Raising a lower bound with batches of operators: 8 electrons in 6 orbitals of isodiazene with its N1–H4 bond stretched to 2.45 Å

Isodiazene (H₂N₂, SMILES [NH2+]=[N-], with its heavy atoms numbered from the left), with its N1–H4 bond stretched from 1.06 to 2.45 Å. It lies in the xy plane. Bond lengths in Å: N1–N2 1.19; N1–H3 1.06. We keep 8 electrons in 6 localized RHF/6-31G orbitals, and freeze the other 8. Filled in the mean field: 1 = σ(H3–N1–H4), 2 = sp(N2), 3 = πz(N1–N2), 4 = p(N2) − s(H4). Empty: 5 = πz*(N1–N2), 6 = σ*(N2–N1–H4).

Let a_p and b_p remove an up and a down electron from orbital p, and E_pq = a_p†a_q + b_p†b_q. Then H = Σ h_pq E_pq + ½ Σ (pq|rs) (E_pq E_rs − δ_qr E_ps) is defined by these rounded integrals, with h_pq = h_qp and (pq|rs) = (qp|rs) = (rs|pq). Any others are set to zero. That can drop small repulsion integrals, apart from their mean field, which we add to h. With that and the rounding, this H is only a model of the active space. Energies are in millihartree.
h11 = −3248, h22 = −3790, h33 = −3569, h44 = −3025, h55 = −3434, h66 = −2715, h12 = 28, h14 = 539, h16 = −354, h24 = 21, h26 = 14, h35 = 169, h46 = −651
(11|11) = 557, (11|22) = 271, (11|33) = 436, (11|44) = 304, (11|55) = 396, (11|66) = 366, (22|22) = 768, (22|33) = 432, (22|44) = 478, (22|55) = 563, (22|66) = 375, (33|33) = 546, (33|44) = 377, (33|55) = 540, (33|66) = 390, (44|44) = 436, (44|55) = 432, (44|66) = 391, (55|55) = 603, (55|66) = 405, (66|66) = 430
(12|12) = 2, (13|13) = 19, (14|14) = 41, (15|15) = 13, (16|16) = 72, (23|23) = 35, (24|24) = 68, (25|25) = 80, (26|26) = 41, (34|34) = 11, (35|35) = 170, (36|36) = 12, (45|45) = 16, (46|46) = 160, (56|56) = 15
(11|12) = −4, (11|14) = −43, (11|16) = 106, (11|24) = −2, (11|26) = −8, (11|35) = 107, (11|46) = −7, (22|14) = −79, (22|16) = 12, (22|24) = 6, (22|26) = 3, (22|35) = −166, (22|46) = 214, (33|12) = −5, (33|14) = −76, (33|16) = 86, (33|24) = 2, (33|35) = 46, (33|46) = 79, (44|12) = −2, (44|14) = −39, (44|16) = −6, (44|24) = −6, (44|26) = −4, (44|35) = −72, (44|46) = 95, (55|12) = −4, (55|14) = −83, (55|16) = 65, (55|26) = −2, (55|35) = −44, (55|46) = 136, (66|12) = −3, (66|14) = −18, (66|16) = 14, (66|24) = 3, (66|26) = 2, (66|35) = 13, (66|46) = 4
(12|16) = −2, (12|24) = −10, (12|26) = −7, (12|35) = −2, (13|15) = 14, (13|25) = −3, (13|34) = −6, (13|36) = 4, (13|56) = 6, (14|16) = −39, (14|26) = 3, (14|35) = 7, (14|46) = −62, (15|25) = −3, (15|36) = 5, (15|45) = −4, (15|56) = 2, (16|26) = −4, (16|35) = 51, (16|46) = 23, (23|25) = −51, (23|34) = −2, (23|45) = 2, (24|26) = 52, (24|35) = 2, (24|46) = −5, (25|34) = 3, (25|45) = −4, (26|46) = −4, (34|36) = 3, (34|45) = −11, (34|56) = −11, (35|46) = −88, (36|45) = −9, (45|56) = 10

E₀ is the lowest energy of this finite-basis H for 8 electrons with total spin 0. ⟨H⟩ is linear in the moments γ_pq = ⟨E_pq⟩ and Γ(pq|rs) = ⟨E_pq E_rs⟩ − δ_qr γ_ps, the spin-free one- and two-electron reduced density matrices (RDMs). As H is real, we can take the state to be real, with γ_pq = γ_qp and Γ(pq|rs) = Γ(rs|pq) = Γ(qp|sr). Minimizing ⟨H⟩ over all values of the moments that meet a chosen set of necessary conditions is a semidefinite program, and gives a lower bound (the variational 2-RDM method, or bootstrap).

Our operators are the excitations E_pq, the triplet excitations M_pq = √6 b_p†a_q, the singlet pairs S_pq = b_q a_p + b_p a_q, the triplet pairs T_pq = √6 a_q a_p, the hole pairs S† and T†, and c_p = √2 a_p and c†. The square roots only clear fractions. Averaging a state over all directions of its spin leaves γ and Γ unchanged, so we always do so, for trial states too. Then γ and Γ determine the averages of our operators' products.

The N-representability conditions that we impose are:
- Sum rules, two for the number of electrons and one for the total spin: Σ γ_pp = 8, Σ_r Γ(pq|rr) = 7γ_pq and Σ_r Γ(pr|rq) = −2γ_pq.
- Box bounds: 0 ≤ γ_pp ≤ 2, 0 ≤ Γ(pp|qq) ≤ 4, and any other γ is within ±1 and Γ within ±2.
- ⟨A†A⟩ ≥ 0 for each single operator A above.
- The square O†O has ⟨O†O⟩ ≥ 0 for every real combination O of the operators in a chosen basis, so that their moment matrix ⟨A†B⟩ is positive semidefinite. It has a block for each type of operator, and the constant 1 counts as type E. Complete blocks give the P (S, T), Q (S†, T†) and G (E, M) conditions.

This H is small enough to diagonalize, so we do that first. To make a trial state, we take the main kets of the exact lowest state, and optimize and round their amplitudes. This trial state, which we don't normalize, gives an upper bound. In its kets, pq creates the singlet pair a_p†b_q† + a_q†b_p†, and pp creates a_p†b_p†.
ψ = 100|11 22 33 44⟩ − 35|11 22 33 66⟩ − 18|11 22 44 55⟩ + 11|14 22 33 66⟩ + 8|11 22 35 46⟩ + 8|11 22 55 66⟩ − 7|11 22 33 46⟩ − 6|11 22 35 44⟩ − 6|11 33 44 55⟩ + 5|11 22 35 66⟩ − 5|22 33 44 66⟩ + 4|11 22 36 45⟩ + 3|16 22 33 44⟩ − 3|16 22 35 44⟩ + 2|11 22 46 55⟩ − 2|11 33 44 66⟩ + |11 24 33 66⟩ + |11 33 55 66⟩ − |14 22 55 66⟩ − |16 22 44 55⟩
Its energy is U ≈ −16245.624, and its correlation energy, counted from its first ket, is 129. The orbitals hold 1.97, 1.99, 1.91, 1.74, 0.10 and 0.29 electrons. By the gap we mean U minus the lower bound, and by a gain or loss a rise or fall of the lower bound. We also solve with complete blocks beforehand, and use that bound and E₀ to judge our progress and decide when to stop.

We start with these operators in the basis:
Complete blocks: E
The bound is then −16339.3.

For a large molecule, one solve for each operator is too slow, so here we add batches of up to 5. A candidate is an operator or small group that would give its block a negative eigenvalue at the minimizer, and its square is that of the lowest eigenvector. In each round we shortlist up to 80 candidates, by cheap estimates that use ψ. Choices are made before rounding, and ties or very near ties are broken arbitrarily. Gains, losses and computed bounds follow from the rounded gaps, so a very small gain or loss shows as zero. Moments, matrix entries, weights and other diagnostics are each rounded from unrounded values, so they can disagree in the last digits, or show as zero when small. Numbers are computed in floating point unless they are called proved. Proved bounds are rounded outwards, and the windows between them come from the printed numbers, as do percentages. By the minimizer we mean the optimal moments, taken near their analytic centre if they aren't unique.

If a square averages to −v at the minimizer, forcing it up to zero should raise the bound by about kv²/2, where k is its stiffness. A new operator often gains more than that, since it allows other squares too. One extra solve gives the stiffness of every square: 1/k = gᵀ(∇²Φ)⁻¹g, where g is the gradient of that average with respect to the independent moments, and Φ = −μ Σ log det is the interior-point solver's barrier, summed over the blocks and scalar inequalities, at the central path's point with μ = gap/200.

Candidates can overlap, if they push the minimizer the same way. With C_ij = g_iᵀ(∇²Φ)⁻¹g_j, the overlap of two is C_ij/√(C_ii C_jj), and a batch's joint estimate is the maximum of w·v − wᵀCw/2 over weights w ≥ 0. We fill batches in several ways: by violation per operator, by estimate per operator, by whatever adds most to the joint estimate per operator, and by estimate within each of the two most promising blocks, if that gives a full batch that is new. To offset the factors √6, we divide the violations in blocks M, T and T† by 3 before comparing them. We then solve again for each batch and keep the best. The gains of single candidates and pairs are shown only for comparison, and the pairs are mostly those with the lowest and highest overlaps.

The dual solution is a certificate: it writes ⟨H⟩ as the bound plus nonnegative terms, such as weighted squares. A term's slack is its value in ψ, so the slacks add up to the gap and show where the bound, or ψ, falls short. In a tight certificate, an operator's square can therefore have a large weight only if the operator nearly annihilates ψ. A certificate's split into squares isn't unique, so squares that we quote in different places can come from different splits.

Round 1. The gap is 93.7.
The off-diagonal moments that lower the minimizer's energy most, relative to ψ, are Γ(46|46) = −0.96 (−0.60 in ψ; coefficient 160 in ⟨H⟩, counting every term with this moment), Γ(35|35) = −0.64 (−0.34 in ψ; coefficient 170 in ⟨H⟩), Γ(25|25) = −0.42 (−0.10 in ψ; coefficient 80 in ⟨H⟩) and γ14 = −0.084 (−0.063 in ψ; coefficient 1078 in ⟨H⟩).
The candidates in any of the batches:
add | lowest eigenvector of the enlarged matrix | eigenvalue −v | eigenvector's square in ψ | k | kv²/2 | gain
S44, S66 | 0.9 S66 + 0.4 S44 | −1.0 | 0.14 | 21 | 11 | 11.6
S33†, S55† | 0.9 S33† + 0.3 S55† | −0.44 | 0.086 | 120 | 12 | 12.2
S44†, S66† | 0.9 S44† + 0.5 S66† | −1.0 | 0.09 | 23 | 12 | 12.8
Some pairs of them:
one | other | overlap | gain from both
S44, S66 | S33†, S55† | 0.06 | 22.3
S44, S66 | S44†, S66† | 0.91 | 12.9
S33†, S55† | S44†, S66† | 0.10 | 26.8
The batches:
filled by | candidates | sum of estimates | joint estimate | gain
most violated | S44†, S66†; S44, S66 | 23 | 12 | 12.9
highest estimates | S33†, S55†; S44†, S66† | 24 | 22 | 26.8
best joint estimate | S33†, S55†; S44†, S66† | 24 | 22 | 26.8
We keep S33†, S44†, S55† and S66†. To see why S33† and S55† go together, note that S33†|11 22 44 55⟩ = S55†|11 22 33 44⟩. These kets have amplitudes −18 and 100 in ψ, so they cancel in S33† + 0.18 S55†. Its square averages to 0.0024 in ψ, against 0.13 for S33† alone. The new certificate has S55† in the square of S33† + 0.26 S55† + 0.1 S44† + 0.07 S66†, with weight 41, and its cross terms with S55† supply 43 of the coefficient 170 of Γ(35|35) in ⟨H⟩.

Round 2. The gap is 66.9.
Slack in each block or other part of the certificate, leaving out any that rounds to zero: single operators 6, E 60, S† 1.
Off the diagonal, the energy is lowered most by γ14 = −0.095 (−0.063 in ψ; coefficient 1078 in ⟨H⟩), Γ(25|25) = −0.44 (−0.10 in ψ; coefficient 80 in ⟨H⟩) and Γ(16|33) = 0.00 (0.12 in ψ; coefficient 172 in ⟨H⟩).
The candidates in any of the batches:
add | eigenvector | −v | in ψ | k | kv²/2 | gain
S22, S33, S55 | S55 + 0.2 S22 + 0.2 S33 | −0.37 | 0.11 | 100 | 6.8 | 7.0
S33, S55 | S55 + 0.2 S33 | −0.19 | 0.018 | 160 | 2.9 | 3.5
S11† | 0.8 S11† + 0.5 S44† + 0.3 S66† + 0.2 S33† + … | −0.31 | 0.087 | 56 | 2.7 | 5.6
S14† | 0.8 S14† − 0.4 S33† + 0.3 S44† + 0.2 S66† + … | −0.081 | 0.0039 | 110 | 0.4 | 1.5
S16† | 0.7 S44† + 0.6 S16† + 0.3 S66† + 0.3 S33† + … | −0.11 | 0.035 | 150 | 0.9 | 1.7
S22† | 0.8 S22† + 0.4 S44† + 0.3 S66† + 0.3 S33† + … | −0.62 | 0.15 | 50 | 10 | 16.0
S24† | 0.7 S24† − 0.6 S44† − 0.3 S66† − 0.2 S33† + … | −0.10 | 0.024 | 72 | 0.4 | 0.5
Some pairs of them:
one | other | overlap | gain from both
S22, S33, S55 | S22† | 0.28 | 18.6
S33, S55 | S22† | 0.01 | 17.9
S11† | S22† | 0.09 | 21.9
S22† | S24† | −0.25 | 16.5
The batches:
filled by | candidates | sum of estimates | joint estimate | gain
most violated | S22†; S11†; S22, S33, S55 | 19.5 | 15 | 24.3
highest estimates | S22†; S11†; S22, S33, S55 | 19.5 | 15 | 24.3
best joint estimate | S22†; S24†; S11†; S33, S55 | 16.0 | 16 | 24.3
block S† only | S22†; S11†; S16†; S14†; S24† | 14.4 | 14 | 30.0
We keep S11†, S14†, S16†, S22† and S24†. Note that S14†|14 22 33 66⟩ = −S66†|11 22 33 44⟩. These kets have amplitudes 11 and 100 in ψ, so they cancel in S14† + 0.11 S66†. Its square averages to 0.00073 in ψ, against 0.039 for S14† alone. The new certificate has S14† in the square of S14† − 0.45 S16† − 0.24 S22† + 0.06 S66† + …, with weight 44, and its cross terms with S14† supply −40 of the coefficient −78 of Γ(14|61) in ⟨H⟩.

Round 3. The gap is 36.9.
Terms with most slack, taking at most one from each block: the square of E11 + 0.9 E35 + 0.76 E33 − 4.16 + … with weight 228 has 10; the square of S22† + 0.73 S33† + 0.56 S16† + 0.56 S11† + … with weight 37 has 2.5.
Off the diagonal, the energy is lowered most by Γ(16|33) = 0.02 (0.12 in ψ; coefficient 172 in ⟨H⟩), Γ(35|46) = 0.29 (0.19 in ψ; coefficient −176 in ⟨H⟩) and Γ(22|46) = −0.202 (−0.168 in ψ; coefficient 428 in ⟨H⟩).
The candidates in any of the batches:
add | eigenvector | −v | in ψ | k | kv²/2 | gain
M33, M55 | 0.9 M33 + 0.5 M55 | −0.080 | 0.026 | 230 | 0.7 | 1.6
M35, M53, M64 | M35 − 0.2 M53 + 0.2 M64 | −0.30 | 0.10 | 110 | 5.0 | 5.7
S12† | 0.7 S12† − 0.4 S44† + 0.4 S24† − 0.2 S66† + … | −0.053 | 0.0071 | 210 | 0.3 | 1.2
S26† | 0.7 S26† + 0.6 S24† − 0.3 S44† + 0.1 S22† + … | −0.048 | 0.0046 | 330 | 0.4 | 1.9
S34†, S56† | S34† − 0.3 S56† | −0.17 | 0.064 | 180 | 2.6 | 3.6
S35† | 0.7 S22† − 0.5 S35† − 0.4 S11† − 0.1 S14† + … | −0.061 | 0.0084 | 310 | 0.6 | 1.7
S46† | 0.6 S46† + 0.6 S22† − 0.4 S14† − 0.2 S11† + … | −0.18 | 0.016 | 200 | 3.2 | 7.0
Some pairs of them:
one | other | overlap | gain from both
M33, M55 | M35, M53, M64 | 0.45 | 5.9
M33, M55 | S26† | −0.16 | 4.1
M33, M55 | S34†, S56† | −0.05 | 3.9
M35, M53, M64 | S34†, S56† | 0.72 | 6.0
The batches:
filled by | candidates | sum of estimates | joint estimate | gain
most violated | S46†; S34†, S56†; S35†; S12† | 6.7 | 7.1 | 14.5
highest estimates | S46†; M35, M53, M64; S35† | 8.8 | 9.4 | 16.7
best joint estimate | S46†; M35, M53, M64; S35† | 8.8 | 9.4 | 16.7
block S† only | S46†; S34†, S56†; S35†; S26† | 6.8 | 7.2 | 14.8
block M only | M35, M53, M64; M33, M55 | 5.7 | 5.0 | 5.9
We keep M35, M53, M64, S35† and S46†. Note that M35|11 22 44 55⟩ = −M53|11 22 33 44⟩. These kets have amplitudes −18 and 100 in ψ, so they cancel in M35 − 0.18 M53. Its square averages to 0.012 in ψ, against 0.20 for M35 alone. The new certificate has M53 in the square of M35 − 0.19 M53 + 0.08 M64, with weight 36, and its cross terms with M53 supply 41 of the coefficient 170 of Γ(35|35) in ⟨H⟩.

Round 4. The gap is 20.21.
Terms with most slack: the square of E35 + E11 + 0.78 E33 − 4.31 + … with weight 224 has 6; the square of S22† + 0.38 S11† + 0.31 S44† − 0.22 S35† + … with weight 91 has 1.8.
The candidates in any of the batches:
add | eigenvector | −v | in ψ | k | kv²/2 | gain
M14 | 0.8 M35 + 0.6 M14 − 0.2 M53 + 0.08 M64 | −0.042 | 0.014 | 280 | 0.25 | 0.76
M16 | 0.7 M35 + 0.7 M16 − 0.2 M53 + … | −0.14 | 0.021 | 110 | 1.1 | 1.27
M22 | 0.7 M22 + 0.7 M35 − 0.1 M53 + 0.05 M64 | −0.020 | 0.0056 | 900 | 0.18 | 0.41
M44 | 0.8 M35 + 0.6 M44 − 0.1 M53 + 0.03 M64 | −0.068 | 0.049 | 83 | 0.19 | 0.50
M46 | 0.7 M46 − 0.7 M35 − 0.3 M64 + 0.2 M53 | −0.076 | 0.044 | 36 | 0.10 | 0.14
M61 | M35 − 0.2 M53 + 0.08 M64 − 0.06 M61 | −0.018 | 0.032 | 950 | 0.15 | 0.38
S12† | 0.7 S12† − 0.6 S44† − 0.3 S66† − 0.2 S33† + … | −0.069 | 0.012 | 96 | 0.23 | 0.38
S13†, S34†, S45†, S56† | 0.8 S34† − 0.5 S13† − 0.3 S45† − 0.2 S56† | −0.16 | 0.035 | 190 | 2.4 | 2.93
S13†, S34†, S56† | 0.8 S34† − 0.6 S13† − 0.2 S56† | −0.13 | 0.031 | 210 | 1.8 | 2.06
S26† | 0.7 S26† + 0.5 S24† + 0.2 S33† + 0.2 S35† + … | −0.035 | 0.0059 | 540 | 0.33 | 1.04
Some pairs of them:
one | other | overlap | gain from both
M14 | M44 | 0.64 | 0.77
M16 | M46 | −0.55 | 3.26
M16 | M61 | 0.74 | 1.36
M61 | S26† | 0.04 | 1.38
The batches:
filled by | candidates | sum of estimates | joint estimate | gain
most violated | S12†; M16; S13†, S34†, S56† | 3.13 | 2.5 | 3.15
highest estimates | M16; S13†, S34†, S45†, S56† | 3.5 | 3.3 | 3.76
best joint estimate | M16; M46; S26†; M14; S12† | 2.01 | 3.2 | 6.10
block S† only | S13†, S34†, S45†, S56†; S26† | 2.73 | 2.9 | 3.93
block M only | M16; M14; M44; M22; M61 | 1.87 | 1.5 | 2.59
We keep M14, M16, M46, S12† and S26†. Note that M46|11 22 33 66⟩ = −M64|11 22 33 44⟩. These kets have amplitudes −35 and 100 in ψ, so they cancel in M46 − 0.35 M64. Its square averages to 0.080 in ψ, against 0.72 for M46 alone. The new certificate has M46 in the square of M16 − 0.76 M46 + 0.63 M14 + 0.22 M64 + …, with weight 13, and its cross terms with M46 supply 20 of the coefficient 46 of Γ(16|64) in ⟨H⟩.

Round 5. The gap is 14.11.
Terms with most slack: the square of E35 + 0.95 E11 + 0.72 E33 − 4.05 + … with weight 227 has 4.1; the square of S22† + 0.32 S11† + 0.24 S44† − 0.19 S35† + … with weight 106 has 1.5.
The candidates in any of the batches:
add | eigenvector | −v | in ψ | k | kv²/2 | gain
M22 | 0.7 M22 + 0.6 M35 + 0.2 M14 − 0.1 M53 + … | −0.026 | 0.0038 | 1100 | 0.37 | 0.89
M33 | 0.7 M16 − 0.5 M46 − 0.5 M33 + 0.3 M35 + … | −0.023 | 0.017 | 290 | 0.08 | 0.21
M61 | 0.9 M46 − 0.3 M64 + 0.3 M16 − 0.1 M61 + … | −0.034 | 0.018 | 210 | 0.12 | 0.16
S33, S44, S55, S66 | 0.7 S66 + 0.7 S55 + 0.3 S44 + 0.1 S33 | −0.10 | 0.059 | 17 | 0.09 | 0.09
T13†, T34†, T56† | 0.8 T13† + 0.6 T34† − 0.06 T56† | −0.060 | 0.017 | 570 | 1.0 | 0.88
T25†, T45† | T25† − 0.09 T45† | −0.0057 | 0.0047 | 2300 | 0.04 | 0.05
Some pairs of them:
one | other | overlap | gain from both
M33 | M61 | 0.12 | 0.38
M61 | S33, S44, S55, S66 | 0.19 | 0.23
S33, S44, S55, S66 | T25†, T45† | −0.07 | 0.15
The batches:
filled by | candidates | sum of estimates | joint estimate | gain
most violated | S33, S44, S55, S66; M61 | 0.21 | 0.18 | 0.23
highest estimates | M22; T13†, T34†, T56†; M61 | 1.49 | 1.5 | 2.06
best joint estimate | M22; T13†, T34†, T56†; M33 | 1.45 | 1.5 | 2.28
block T† only | T13†, T34†, T56†; T25†, T45† | 1.04 | 1.1 | 1.03
We keep M22, M33, T13†, T34† and T56†.

Round 6. The gap is 11.83.
The candidates in any of the batches:
add | eigenvector | −v | in ψ | k | kv²/2 | gain
M12 | 0.9 M22 − 0.2 M12 − 0.2 M46 + 0.2 M14 + … | −0.0038 | 0.0042 | 5200 | 0.04 | 0.16
M41 | 0.6 M14 − 0.6 M46 − 0.3 M35 + 0.1 M41 + … | −0.013 | 0.031 | 440 | 0.04 | 0.13
M42 | M22 + 0.1 M35 − 0.1 M46 − 0.09 M42 + … | −0.0075 | 0.0057 | 4700 | 0.13 | 0.39
M44, M61 | 0.7 M46 + 0.4 M35 + 0.4 M44 − 0.3 M64 + … | −0.055 | 0.029 | 200 | 0.30 | 0.34
M61 | 0.8 M46 + 0.4 M35 − 0.3 M64 − 0.1 M61 + … | −0.036 | 0.018 | 160 | 0.10 | 0.15
S33, S44, S55, S66 | 0.7 S55 + 0.7 S66 + 0.3 S44 + 0.1 S33 | −0.11 | 0.059 | 19 | 0.11 | 0.12
T15†, T36†, T45† | 0.8 T15† + 0.4 T36† − 0.4 T45† − 0.2 T13† + … | −0.036 | 0.0086 | 1000 | 0.65 | 0.77
T23† | 0.7 T23† − 0.6 T13† − 0.3 T34† + 0.04 T56† | −0.0076 | 0.0034 | 230 | 0.01 | 0.01
T25† | T25† + 0.2 T34† + 0.1 T13† + … | −0.0030 | 0.0039 | 2700 | 0.01 | 0.02
Some pairs of them:
one | other | overlap | gain from both
M12 | M42 | 0.65 | 0.39
M41 | M61 | 0.65 | 0.26
M61 | S33, S44, S55, S66 | 0.15 | 0.25
M61 | T15†, T36†, T45† | −0.05 | 0.92
The batches:
filled by | candidates | sum of estimates | joint estimate | gain
most violated | S33, S44, S55, S66; M61 | 0.21 | 0.19 | 0.25
highest estimates | T15†, T36†, T45†; M44, M61 | 0.95 | 0.86 | 1.01
best joint estimate | T15†, T36†, T45†; M42; M61 | 0.88 | 0.91 | 1.27
block T† only | T15†, T36†, T45†; T25†; T23† | 0.67 | 0.67 | 0.95
block M only | M44, M61; M42; M12; M41 | 0.51 | 0.40 | 0.76
We keep M42, M61, T15†, T36† and T45†. The new certificate has M61 in the square of M22 − 0.75 M16 − 0.53 M35 + 0.07 M61 + …, with weight 13, and its cross terms with M61 supply −3.9 of the coefficient −14 of Γ(12|26) in ⟨H⟩.

With 29 operators added, the bound is −16256.18 and the gap is 10.56. We stop here, because none of the batches that we try next would close even a twentieth of the gap.

To judge what completing one block would gain, we can add up kv²/2 over the negative eigenvectors that it would have at the last minimizer:
block | lowest eigenvalue | Σ kv²/2 | gain
M | −0.10 | 0.45 | 1.17
S | −0.14 | 0.19 | 0.37
S† | −0.054 | 0.30 | 0.97
T | 0.018 | 0 | 0.00
T† | −0.030 | 0.20 | 0.55
Completing every block, which gives all of P, Q and G, would leave a gap of 8.06. Adding the T1 and T2 conditions as well, ⟨O†O + OO†⟩ ≥ 0 for every cubic O, would leave 2.368.

Call an orbital full if it holds over 1.5 electrons in ψ, empty if under 0.5, and otherwise half-full. This is what the bound loses when a whole class of operators is taken out of the basis, leaving aside the constant and any linear operators:
block | takes electrons from | puts them into | operators | loss
E | full | full | 16 | 1408
E | empty | full | 8 | 562
E | full | empty | 8 | 300
E | empty | empty | 4 | 304
M | full | full | 4 | 2.82
M | empty | full | 3 | 13.34
M | full | empty | 3 | 9.86
S† | – | full, full | 7 | 44.4
S† | – | empty, full | 4 | 15.39
S† | – | empty, empty | 2 | 33.4
T† | – | full, full | 2 | 1.87
T† | – | empty, full | 3 | 0.73
T† | – | empty, empty | 1 | 0.60

The sum-of-squares certificate for the conditions that we chose, rounded to rational numbers and verified in exact arithmetic, proves E₀ ≥ −16256.19. These are some of its main squares:
weight | operator | slack
245 | E35 + 0.79 E11 + 0.55 E33 − 3.09 + … | 3.1
199 | S22† − 0.14 S35† + 0.13 S46† + 0.1 S55† + … | 0.6
120 | E46 − 0.54 E14 − 0.54 E66 + 1.1 + … | 1.1
100 | E13 − 0.47 E43 + 0.47 E65 + 0.31 E45 + … | 0.7
32 | E44 + 0.98 E66 + 0.83 E11 − 2.94 + … | 0.2
24 | M35 + 0.92 M16 + 0.54 M14 − 0.22 M46 + … | 0.3
Note that S22†|11 33 44 55⟩ = S55†|11 22 33 44⟩. These kets have amplitudes −6 and 100 in ψ, so they cancel in S22† + 0.06 S55†. Its square averages to 0.0021 in ψ, against 0.013 for S22† alone.

With the trial state, we have proved −16256.19 ≤ E₀ ≤ −16245.62, a window of 10.57, or 8.2% of ψ's correlation energy. Our earlier diagonalization gave E₀ ≈ −16247.49, so the lower bound is off by 8.70 and the upper by 1.87.